Ground state of 5 logarithmic charges on the interval (0, 1) beside 2 fixed charges

5 classical unit charges move on the interval (0, 1), with the pair energy −ln|x − x′|. Each also has the energy U(x) = −(1/2) ln|x| − 3 ln|x − 1|, from a charge 1/2 fixed at 0 and a charge 3 fixed at 1. Find the lowest energy E₀, and how close small clusters come to it from below.

Bounds are rounded outwards (lower ones down, upper ones up). Gaps come from the printed bounds.

With the order fixed, every term is convex, so the energy lies above its tangent plane and a stationary point is that sector's minimum. Following Stieltjes, let y = Π(x − x_i). The force on x_i from the other mobile charges is y″/(2y′), and must equal U′ = −(1/2)/x − 3/(x − 1). So (x² − x)y″ + (7x − 1)y′ vanishes at all 5 zeros of y, and is a multiple of y. The leading power fixes the factor as 55.

The operator acts as x ↦ 7x − 1, x² ↦ 16x² − 4x, x³ ↦ 27x³ − 9x², x⁴ ↦ 40x⁴ − 16x³, x⁵ ↦ 55x⁵ − 25x⁴. Matching powers from the top, each coefficient is the one before times −5/3, −4/7, −3/13, −1/12, −1/55, so y is proportional to the shifted Jacobi polynomial 3003x⁵ − 5005x⁴ + 2860x³ − 660x² + 55x − 1, with zeros at 0.025, 0.127, 0.294, 0.501, 0.72.

The energy needs only symmetric functions. The discriminant Π(x_i − x_j)² is 2¹⁰·3⁻²·5⁵·7⁻⁶·11⁻⁴·13⁻⁶, while |y(0)| = 3⁻¹·7⁻¹·11⁻¹·13⁻¹ and |y(1)| = 2²·3·11⁻¹·13⁻¹. So
E₀ = −11 ln 2 − 1.5 ln 3 − 2.5 ln 5 + 3.5 ln 7 + 5.5 ln 11 + 6.5 ln 13,
which lies between 23.375148 and 23.375149.

Cluster bounds, for comparison. Averaging over all subsets of m charges, E is 20/(m(m − 1)) times the mean energy of a subset in the weaker field tU, with t = (m − 1)/4. The same equation gives a subset's minimum. The last column is the gap per pair, relative to the unit coupling.
m | t | polynomial | best positions | minimum | factor | lower bound | gap
2 | 1/4 | 33x² − 22x + 1 | 0.049, 0.618 | 1.76046 | 10 | 17.604 | 58%
3 | 1/2 | 143x³ − 143x² + 33x − 1 | 0.036, 0.292, 0.672 | 6.26596 | 10/3 | 20.886 | 25%
4 | 3/4 | 4551x⁴ − 6068x³ + 2442x² − 308x + 7 | 0.029, 0.179, 0.424, 0.701 | 13.45923 | 5/3 | 22.432 | 9.4%